Density-matrix bounds for 1,2,4-triazine (C₃H₃N₃) as the C1–H1 bond stretches, (8e, 8o)

The model geometry is planar Cs, with these bond lengths in Å: C1–C2 1.40; C1–N3 1.32; C2–N1 1.32; N1–N2 1.30; C3–N2 1.32; C3–N3 1.33; C1–H1 1.08; C2–H2 1.08; C3–H3 1.08. Angles: N3–C1–C2 120°, N1–C2–C1 121°, C3–N3–C1 115°, H1–C1–C2 123°, H2–C2–C1 123°, H3–C3–N3 117°. From there C1–H1 is set to r = 0.9, 1.08, 1.3, 1.6, 1.8, 2.2 and 2.7 Å, the pieces moving rigidly. At each point H is the Coulomb Hamiltonian of 8 electrons in the 8 natural orbitals of a ¹A′ CASSCF/6-31G solution, with 17 inner orbitals (17 a′) kept full. This finite model is defined by its integrals in double precision, and its lower bounds say nothing about the continuum.

Orbitals at 1.08 Å (Cs labels; main atomic weights):
1 (a′): σ(C1–H1); H1 1s 42%, C1 2p 40%
2 (a″): π(C–C, C–N, N–N); N3 2p 19%, C1 2p 18%, N1 2p 16%
3 (a″): π(C–C, C–N); C2 2p 32%, C3 2p 32%, N2 2p 15%
4 (a″): π(N1–N2, C1–N3); N3 2p 28%, N1 2p 28%, N2 2p 24%
5 (a″): π*(N1–N2, C1–N3); N1 2p 31%, N3 2p 25%, C1 2p 22%
6 (a″): π*(C–C, C–N); C3 2p 37%, C2 2p 30%, N2 2p 14%
7 (a″): π*(C–C, C–N, N–N); C1 2p 21%, C2 2p 19%, N3 2p 18%
8 (a′): σ*(C1–H1); H1 1s 55%, C1 2p 23%

E(r) is H's lowest singlet eigenvalue, in millihartree (mEh) from −278.484 hartree. The correlation energy will mean its depth below the restricted Hartree–Fock solution of H that is reached from Φ, the closed-shell determinant of these orbitals with most weight in that state. How do the lower bounds hold up along this path, and do MP2 or coupled cluster fall below them?

Energy bounds are rounded outwards (lower ones down, upper ones up), and MP2, CCSD and CCSD(T) energies towards E. The bounds' gaps, and the percentages that follow, come from the printed numbers.

⟨H⟩ is linear in the one- and two-electron density matrices (the moments), so its minimum under conditions that every state obeys is a lower bound, here certified in interval arithmetic. The minimizing moments are called the optimum. With annihilators a, occupations n = a†a and their total N, ⟨B†B⟩ ≥ 0 for any linear combination B of monomials aa (D), a†a† (Q) or a†a (G). For aaa (T1) or a†aa (T2), the three-electron terms cancel in ⟨B†B + BB†⟩ ≥ 0. The moments are spin-invariant, and obey the sum rules ⟨X(N − 8)⟩ = ⟨XS_z⟩ = 0 for X = 1 or a†a.

Full CI gives the trial state Ψ (¹A′), which is numerically exact, so the gaps below are the lower bounds' own slack.
r | natural occupations | weight of Φ | correlation energy | E ≤
0.9 Å | 1.99 1.95 1.89 1.88 0.12 0.11 0.05 0.01 | 0.86 | 108 | −79.358
1.08 Å | 1.98 1.95 1.89 1.88 0.12 0.11 0.05 0.02 | 0.86 | 113 | −113.896
1.3 Å | 1.96 1.95 1.89 1.88 0.12 0.11 0.05 0.04 | 0.85 | 121 | −95.355
1.6 Å | 1.95 1.91 1.89 1.88 0.13 0.11 0.08 0.05 | 0.83 | 135 | −46.150
1.8 Å | 1.95 1.89 1.88 1.86 0.14 0.13 0.11 0.05 | 0.80 | 146 | −15.787
2.2 Å | 1.95 1.89 1.87 1.68 0.32 0.13 0.11 0.05 | 0.72 | 179 | 26.772
2.7 Å | 1.95 1.89 1.87 1.40 0.60 0.13 0.11 0.05 | 0.60 | 229 | 49.670

Lower bounds, with each gap as a share of the correlation energy:
r | DQ | DQG | DQG+T1 | DQG+T1+T2
0.9 Å | −636 (515%) | −97.41 (17%) | −83.80 (4.1%) | −80.062 (0.65%)
1.08 Å | −896 (692%) | −132.61 (17%) | −118.62 (4.2%) | −114.652 (0.67%)
1.3 Å | −1024 (767%) | −114.85 (16%) | −100.56 (4.3%) | −96.194 (0.69%)
1.6 Å | −1055 (747%) | −66.7 (15%) | −52.29 (4.5%) | −47.136 (0.73%)
1.8 Å | −1036 (699%) | −36.9 (14%) | −22.60 (4.7%) | −16.863 (0.74%)
2.2 Å | −968 (556%) | 4.8 (12%) | 19.04 (4.3%) | 25.610 (0.65%)
2.7 Å | −888 (409%) | 27.6 (9.6%) | 42.02 (3.3%) | 48.519 (0.50%)
mean seconds | 0.1 | 0.2 | 0.5 | 3.7

Next is the DQG optimum, uncertified. An eigenvalue is the least value of a condition's mean square over B with coefficients of norm 1 (– if above −10⁻⁵).
r | DQG gap | largest difference from Ψ's occupations | T1 eigenvalue | T2 eigenvalue | gap closed by T1
0.9 Å | 18.052 | 0.013 | −0.017 | −0.024 | 75%
1.08 Å | 18.714 | 0.014 | −0.018 | −0.025 | 75%
1.3 Å | 19.495 | 0.014 | −0.018 | −0.026 | 73%
1.6 Å | 20.55 | 0.015 | −0.019 | −0.027 | 70%
1.8 Å | 21.113 | 0.016 | −0.020 | −0.028 | 68%
2.2 Å | 21.972 | 0.017 | −0.021 | −0.030 | 65%
2.7 Å | 22.07 | 0.016 | −0.022 | −0.039 | 65%

At 1.08 Å, Ψ has the leading weights |22220000⟩ 0.858, |22111100⟩ 0.036, |22202000⟩ 0.026 (digits are occupations of that point's natural orbitals, in order). The DQG optimum violates T1, for example on orbitals 3 [π(C–C, C–N)], 4 [π(N1–N2, C1–N3)], 5 [π*(N1–N2, C1–N3)], 6 [π*(C–C, C–N)] and 7 [π*(C–C, C–N, N–N)]. Take B₁ = a₇↑a₆↑a₅↑ and B₂ = a₇↑a₄↑a₃↑ (braces are anticommutators).
rounded mean of | Ψ | DQG
{B₁†, B₁} = n₅↑n₆↑n₇↑ + (1−n₅↑)(1−n₆↑)(1−n₇↑) = 1 − n₅↑ − n₆↑ − n₇↑ + n₅↑n₆↑ + n₅↑n₇↑ + n₆↑n₇↑ | 0.872 | 0.888
{B₂†, B₂} = n₃↑n₄↑n₇↑ + (1−n₃↑)(1−n₄↑)(1−n₇↑) | 0.015 | 0.001
{B₁†, B₂} = [n₇↑ + (1−n₇↑)]a†₅↑a†₆↑a₄↑a₃↑ = a†₅↑a†₆↑a₄↑a₃↑ | −0.075 | −0.093
In the last column the cross term's size exceeds the Cauchy–Schwarz limit √(0.888×0.001) = 0.030. For B = B₁ + 7B₂, ⟨B†B + BB†⟩ = 0.888 + 49×0.001 − 14×0.093 = −0.365, against 0.557 in Ψ. Alone, this 2×2 block gives E ≥ −132.25, closing 1.9% of the gap.

That optimum also violates T2, for example on orbitals 4 [π(N1–N2, C1–N3)], 6 [π*(C–C, C–N)] and 7 [π*(C–C, C–N, N–N)]. For B = a†₆↓a₇↑a₄↑, {B†, B} = n₄↑(1−n₆↓)n₇↑ + (1−n₄↑)n₆↓(1−n₇↑) = n₆↓ − n₄↑n₆↓ + n₄↑n₇↑ − n₆↓n₇↑ has the mean 0.011 in Ψ, but −0.006 in that optimum. Alone, this inequality gives E ≥ −132.45, closing 0.9% of the gap.

At 2.7 Å, where the DQG gap is largest in mEh, Ψ has the leading weights |22220000⟩ 0.599, |22202000⟩ 0.255, |21120110⟩ 0.023. The DQG optimum violates T1, for example on orbitals 2 [π(C2–N1, C3–N3)], 3 [π(N1–N2, C1–N3)], 6 [π*(N1–N2, C1–N3)], 7 [π*(C–C, C–N)] and 8 [π*(C–C, C–N, N–N)]. Take B₁ = a₈↑a₇↑a₆↑ and B₂ = a₈↑a₃↑a₂↑.
rounded mean of | Ψ | DQG
{B₁†, B₁} = n₆↑n₇↑n₈↑ + (1−n₆↑)(1−n₇↑)(1−n₈↑) = 1 − n₆↑ − n₇↑ − n₈↑ + n₆↑n₇↑ + n₆↑n₈↑ + n₇↑n₈↑ | 0.866 | 0.883
{B₂†, B₂} = n₂↑n₃↑n₈↑ + (1−n₂↑)(1−n₃↑)(1−n₈↑) | 0.016 | 0.003
{B₁†, B₂} = [n₈↑ + (1−n₈↑)]a†₆↑a†₇↑a₃↑a₂↑ = a†₆↑a†₇↑a₃↑a₂↑ | −0.075 | −0.092
In the last column the cross term's size exceeds the Cauchy–Schwarz limit √(0.883×0.003) = 0.051. For B = B₁ + 7B₂, ⟨B†B + BB†⟩ = 0.883 + 49×0.003 − 14×0.092 = −0.258, against 0.600 in Ψ. Alone, this 2×2 block gains next to nothing.

That optimum also violates T2, for example on orbitals 2 [π(C2–N1, C3–N3)], 6 [π*(N1–N2, C1–N3)] and 8 [π*(C–C, C–N, N–N)]. Take B₁ = a†₈↓a₆↑a₂↑ and B₂ = a†₆↓a₈↑a₂↑.
rounded mean of | Ψ | DQG
{B₁†, B₁} = n₂↑n₆↑(1−n₈↓) + (1−n₂↑)(1−n₆↑)n₈↓ = n₈↓ + n₂↑n₆↑ − n₂↑n₈↓ − n₆↑n₈↓ | 0.038 | 0.042
{B₂†, B₂} = n₂↑(1−n₆↓)n₈↑ + (1−n₂↑)n₆↓(1−n₈↑) | 0.013 | −0.002
{B₁†, B₂} = −[n₂↑ + (1−n₂↑)]a†₆↑a†₆↓a₈↓a₈↑ = −a†₆↑a†₆↓a₈↓a₈↑ | −0.010 | −0.017
The last column's −0.002 for B₂ is already impossible, and the cross term makes it worse. For B = B₁ + 2B₂, ⟨B†B + BB†⟩ = 0.042 − 4×0.002 − 4×0.017 = −0.034, against 0.050 in Ψ. Alone, this 2×2 block gains next to nothing.

MP2, CCSD (iterated from the CISD amplitudes) and CCSD(T) are floating-point values for the same H, on the restricted Hartree–Fock solution that Φ relaxes to. A ? means that the printed bounds do not decide. Unmarked values lie above E.
r | HOMO–LUMO gap (hartree) | MP2 | CCSD | CCSD(T)
0.9 Å | 0.52 | −34.6 | −78.54 | −79.60 ?
1.08 Å | 0.52 | −67.3 | −113.01 | −114.12 ?
1.3 Å | 0.52 | −45.5 | −94.37 | −95.551 ?
1.6 Å | 0.52 | 10.3 | −45.05 | −46.322 ?
1.8 Å | 0.52 | 47.0 | −14.65 | −15.972 ?
2.2 Å | 0.43 | 106.7 | 27.80 | 26.40 ?
2.7 Å | 0.30 | 151.4 | 50.20 | 48.73 ?
None of the values shown falls below a lower bound.

One point's lower bound and another's upper bound enclose E(2.7 Å) − E(1.08 Å), which the trial energies put at 163.566.
conditions | at least | at most | width over that
DQG | 27.6 − (−113.896) = 141.496 | 49.670 − (−132.61) = 182.28 | 25%
DQG+T1 | 42.02 − (−113.896) = 155.916 | 49.670 − (−118.62) = 168.29 | 7.6%
DQG+T1+T2 | 48.519 − (−113.896) = 162.415 | 49.670 − (−114.652) = 164.322 | 1.2%
DQG+T1 proves that 1.08 Å is the lowest of these points in this orbital space, whereas DQG cannot rule out 1.3 Å.